Stability against breakup of charges (−2, −2, −1, +5) of masses (2, 2, 1.5, 1) in a plane

Four point charges move in a continuous plane, with H = Σ pᵢ²/2mᵢ + Σᵢ<ⱼ qᵢqⱼ/rᵢⱼ and ħ = 1. Particles 1 to 4 have charges −2, −2, −1, +5 and masses 2, 2, 1.5, 1. E is the bottom of the spectrum, at zero total momentum, with identical particles symmetric in space. Labels such as 14 name groups of particles. Is there a bound state, and by how much?

All bounds are rounded outwards (lower ones down, upper ones up). Percentages come from the printed numbers and, except the first trial function's, are rounded down.

By the HVZ theorem the continuum starts at the lowest breakup into two fragments. A trial energy proves binding only against lower bounds on those. A fragment with no attraction counts as 0, and a pair with attraction −g/r and ν = 1/mᵢ + 1/mⱼ has −2g²/ν. Triples are bounded below by a verified local energy (Barta) or by their pairs. Upper bounds come from Gaussians or from their own breakups. Rounded outwards:
14, 24: g = 10, ν = 1.5, energy [−133.334, −133.333]
34: g = 5, ν = 5/3, energy −30
124: [−222.112, −221.088], at least 65% below its pair 14
134, 234: [−151.579, −150.842], at least 13% below its pair 14

The breakups, up to symmetry, are:
fragments | their charges | energy
124 + 3 | +1, −1 | [−222.112, −221.088]
134 + 2 | +2, −2 | [−151.579, −150.842]
13 + 24 | −3, +3 | [−133.334, −133.333]
12 + 34 | −4, +4 | −30
123 + 4 | −5, +5 | 0
The lowest is 124 + 3. If the lowest breakup has oppositely charged fragments, their 1/r tail binds them. Here every breakup is of that type. So the system is bound whatever a trial function gives.

A first trial function is exp(−Σ aᵢⱼrᵢⱼ²), with a₁₄ = a₂₄ = 51, a₃₄ = 0.65 and the rest zero. Its kinetic energy is Σaν ≈ (2 × 51 × 1.5 + 0.65 × 5/3) ≈ 154.1. Each ⟨1/r⟩ is √(2π/Ω), where Ω is the pair's resistance in a network of conductances aᵢⱼ: Ω₁₂ = 0.03922, Ω₁₃ = Ω₂₃ = 1.558, Ω₁₄ = Ω₂₄ = 0.01961, Ω₃₄ = 1.538. The potential energy is 4 × 12.66 + 4 × 2.008 − 20 × 17.90 − 5 × 2.021 ≈ −309.4. The total, about −155.3, is 30% short of −222.112.

Sums of such Gaussians, symmetrized and with every aᵢⱼ locally optimized as a random search adds terms, under a growing cap on their widths, give in ball arithmetic the upper bounds U. Margins are relative, and rounded down.
Gaussians | U | margin below −222.112 | below −221.088 (no proof) | seconds
1 | −186.3 | −16.2% | −15.8% | 0.07
3 | −218.8 | −1.50% | −1.04% | 0.1
8 | −222.9 | 0.354% | 0.819% | 0.3
20 | −224.248 | 0.961% | 1.42% | 0.8
60 | −224.594 | 1.11% | 1.58% | 1.9
200 | −224.620 | 1.12% | 1.59% | 10

U first passes −222.112 with eight Gaussians. The system is bound, by at least 2.50. A separate splitting of H into triples gives E ≥ −229.97, so the binding energy is at most 8.89.

In the last trial state (⟨1/r⟩ is rounded so as to raise the energy, and ⟨r⟩ is uncertified):
pairs | qᵢqⱼ | ⟨1/r⟩ | ⟨r⟩ | ⟨r⟩ of the pair alone
12 | +4 | 15.264 | 0.105 | –
13, 23 | +2 | 5.6728 | 0.332 | –
14, 24 | −10 | 25.032 | 0.0805 | 0.0750
34 | −5 | 6.4667 | 0.327 | 0.167